Sums of squares for a spin-½ chain with XZX, YY and X terms

Each site n ∈ ℤ has a spin ½, with Pauli matrices Xₙ, Yₙ, Zₙ, and

H = Σₙ [XₙZₙ₊₁Xₙ₊₂ + 0.5 YₙYₙ₊₁ − Xₙ].

Bound the ground-state energy per site, e, by writing H as a constant plus squares.

Bounds are rounded outwards (lower ones down, upper ones up). Gaps come from the printed numbers.

Term by term, e ≥ −2.5. Anticommuting terms do better: (X₁Z₂X₃ − X₂)² = 2, which leaves 0.5Y₁Y₂, so e ≥ −√2 − 0.5 ≥ −1.915.

A square A†A has a nonnegative mean, and a Pauli string's lies in [−1, 1]. Write ≃ for equality once summed over translates.
A = 4 − 11X₂ + 4X₂X₃ + 2Y₃Y₄ + 7iX₁Y₂X₃ − X₁Z₂X₃ − 4X₂Y₃Y₄ has A†A = 223 − 118X₂ − 88X₃ − 56X₁Z₂ + 32X₂X₃ + 104Y₃Y₄ + 146X₁Z₂X₃ − 76X₂Y₃Y₄ + 20X₁Y₂Z₃Y₄ ≃ 223 − 206X₁ + 32X₁X₂ − 56X₁Z₂ + 104Y₁Y₂ − 76X₁Y₂Y₃ + 146X₁Z₂X₃ + 20X₁Y₂Z₃Y₄.
B = 10 − 2X₂X₃ + 5X₂Z₃ + 4Y₃Y₄ − 6iX₁Y₂X₃ + 12X₁Z₂X₃ − X₂Y₃Y₄ has B†B = 326 − 152X₂ − 24X₁Z₂ − 40X₂X₃ + 100X₂Z₃ + 80Y₃Y₄ + 120X₁Y₂Y₃ + 240X₁Z₂X₃ − 20X₂Y₃Y₄ − 24X₁Y₂Z₃Y₄ ≃ 326 − 152X₁ − 40X₁X₂ + 76X₁Z₂ + 80Y₁Y₂ + 100X₁Y₂Y₃ + 240X₁Z₂X₃ − 24X₁Y₂Z₃Y₄.
The summand of H is then ≃ 0.00305 A†A + 0.00231 B†B − 1.43321 − 0.02058 X₁ − 0.0052 X₁X₂ − 0.00476 X₁Z₂ − 0.002 Y₁Y₂ + 0.0008 X₁Y₂Y₃ + 0.0003 X₁Z₂X₃ − 0.00556 X₁Y₂Z₃Y₄, so e ≥ −1.47241, after subtracting the sizes of the leftover strings.

A better choice:
C = 1 − X₂ − 2X₃ − X₂Z₃ − Z₂X₃ + iX₁Y₂X₃ + 2iX₂Y₃X₄ has C†C = 13 − 2X₂ + 4Z₂ − 4X₃ + 2Z₃ − 2X₁X₂ + 4X₂X₃ − 2X₂Z₃ + 2Y₂Y₃ − 2Z₂X₃ − 4X₃X₄ + 2X₁Z₂X₃ + 8X₂Z₃X₄ + 4X₁Z₂Z₃X₄ ≃ 13 − 6X₁ + 6Z₁ − 2X₁X₂ − 2X₁Z₂ + 2Y₁Y₂ − 2Z₁X₂ + 10X₁Z₂X₃ + 4X₁Z₂Z₃X₄.
D = 4 − 10X₂ + 2X₃ − 2iX₁Y₂ + 3X₂X₃ + 2Y₃Y₄ + 7iX₁Y₂X₃ − X₁Z₂X₃ − 3iX₂Y₃X₄ − 4X₂Y₃Y₄ has D†D = 212 − 98X₂ − 72X₃ + 24Z₄ − 86X₁Z₂ − 12X₂X₃ + 96Y₃Y₄ + 18Z₃X₄ − 12X₂Z₄ + 144X₁Z₂X₃ − 72X₂Y₃Y₄ + 12X₂Z₃X₄ + 20X₁Y₂Z₃Y₄ − 16X₁Z₂Y₃Y₄ − 42X₁Z₂Z₃X₄ ≃ 212 − 170X₁ + 24Z₁ − 12X₁X₂ − 86X₁Z₂ + 96Y₁Y₂ + 18Z₁X₂ − 12X₁Z₃ − 72X₁Y₂Y₃ + 156X₁Z₂X₃ + 20X₁Y₂Z₃Y₄ − 16X₁Z₂Y₃Y₄ − 42X₁Z₂Z₃X₄.
E = 10 − 3X₂ − 3X₃ − 3iX₁Y₂ + 3X₂X₃ + 2X₂Z₃ + 4Y₃Y₄ − 3iX₁Y₂X₃ + 2X₁Y₂Y₃ + 9X₁Z₂X₃ + iX₂X₃Y₄ − X₂Y₃Y₄ + 2iX₂Z₃Y₄ has E†E = 256 − 140X₂ − 56X₃ − 26Z₃ − 54X₁Z₂ + 8X₂X₃ + 84X₂Z₃ + 94Y₃Y₄ + 76X₁Y₂Y₃ + 188X₁Z₂X₃ − 56X₂Y₃Y₄ − 2X₁Y₂Y₄ − 6X₁Y₂Z₃Y₄ + 6X₁Z₂Y₃Y₄ ≃ 256 − 196X₁ − 26Z₁ + 8X₁X₂ + 30X₁Z₂ + 94Y₁Y₂ + 20X₁Y₂Y₃ + 188X₁Z₂X₃ − 2X₁Y₂Y₄ − 6X₁Y₂Z₃Y₄ + 6X₁Z₂Y₃Y₄.
The summand of H is then ≃ 0.0113 C†C + 0.00107 D†D + 0.00383 E†E − 1.35422 + 0.00038 X₁ + 0.0061 Z₁ + 0.0048 X₁X₂ − 0.00028 X₁Z₂ + 0.01466 Y₁Y₂ + 0.00334 Z₁X₂ + 0.01284 X₁Z₃ + 0.00044 X₁Y₂Y₃ + 0.00004 X₁Z₂X₃ + 0.00766 X₁Y₂Y₄ + 0.00158 X₁Y₂Z₃Y₄ − 0.00586 X₁Z₂Y₃Y₄ − 0.00026 X₁Z₂Z₃X₄, so e ≥ −1.41246, after subtracting the sizes of the leftover strings.

Matrix-product states of bond dimension χ give e ≤ −1.308 (χ = 2), −1.3217 (χ = 4), −1.32189 (χ = 8) and −1.3219 (χ = 16 to 32). From its unrounded means, the best has ⟨C†C⟩ = 0.64, ⟨D†D⟩ = 4.06 and ⟨E†E⟩ = 6.1. With their weights these contribute 0.0072 + 0.0043 + 0.0234 = 0.0349 to its excess of about 0.0906 over −1.41246, and the leftover strings the rest. The best product state found has −1.2534, which puts the correlation energy at about 0.0685. Gaps to −1.3219 below are fractions of that.

A semidefinite program finds the best squares built from all strings, of limited length, in a window of sites, with leftover terms of H bounded by their size:

most factors | most sites spanned | window | strings | e ≥ | gap | time
1 | 1 | 4 | 13 | −2.071 | 11× | 0.01 s
1 | 1 | 12 | 37 | −2.066 | 11× | 0.02 s
2 | 2 | 4 | 40 | −1.370 | 70% | 0.02 s
2 | 2 | 10 | 112 | −1.358 | 53% | 0.3 s
2 | 3 | 6 | 100 | −1.3291 | 11% | 0.2 s
3 | 3 | 4 | 112 | −1.3318 | 14% | 0.1 s
3 | 3 | 6 | 208 | −1.3280 | 8.9% | 2 s
2 | 3 | 10 | 184 | −1.3265 | 6.7% | 2 s

So −1.3265 ≤ e ≤ −1.3219. The lower bound comes from the row (2, 3, 10), by a separate certificate that is not printed. The row (2, 3, 6) falls from −1.3291 to −1.3307 when the squares may not use YₙXₙ₊₁ anywhere, −1.3307 without XₙYₙ₊₁, −1.3301 without XₙXₙ₊₁, −1.3301 without YₙZₙ₊₁, −1.3301 without ZₙYₙ₊₁, −1.3299 without Xₙ, −1.3296 without ZₙXₙ₊₁ and −1.3296 without XₙZₙ₊₁. Other strings, which it uses no more than these, were not tested.

uncertified mean | best row's optimum | trial state
XₙZₙ₊₁Xₙ₊₂ | −0.751 | −0.730
YₙYₙ₊₁ | 0.062 | 0.103
Xₙ | 0.606 | 0.644
Zₙ | −0.318 | −0.339
XₙXₙ₊₁ | 0.420 | 0.460
XₙZₙ₊₁ | −0.431 | −0.448
ZₙXₙ₊₁ | −0.431 | −0.448
XₙZₙ₊₂ | −0.183 | −0.217
XₙYₙ₊₁Yₙ₊₂ | 0.295 | 0.298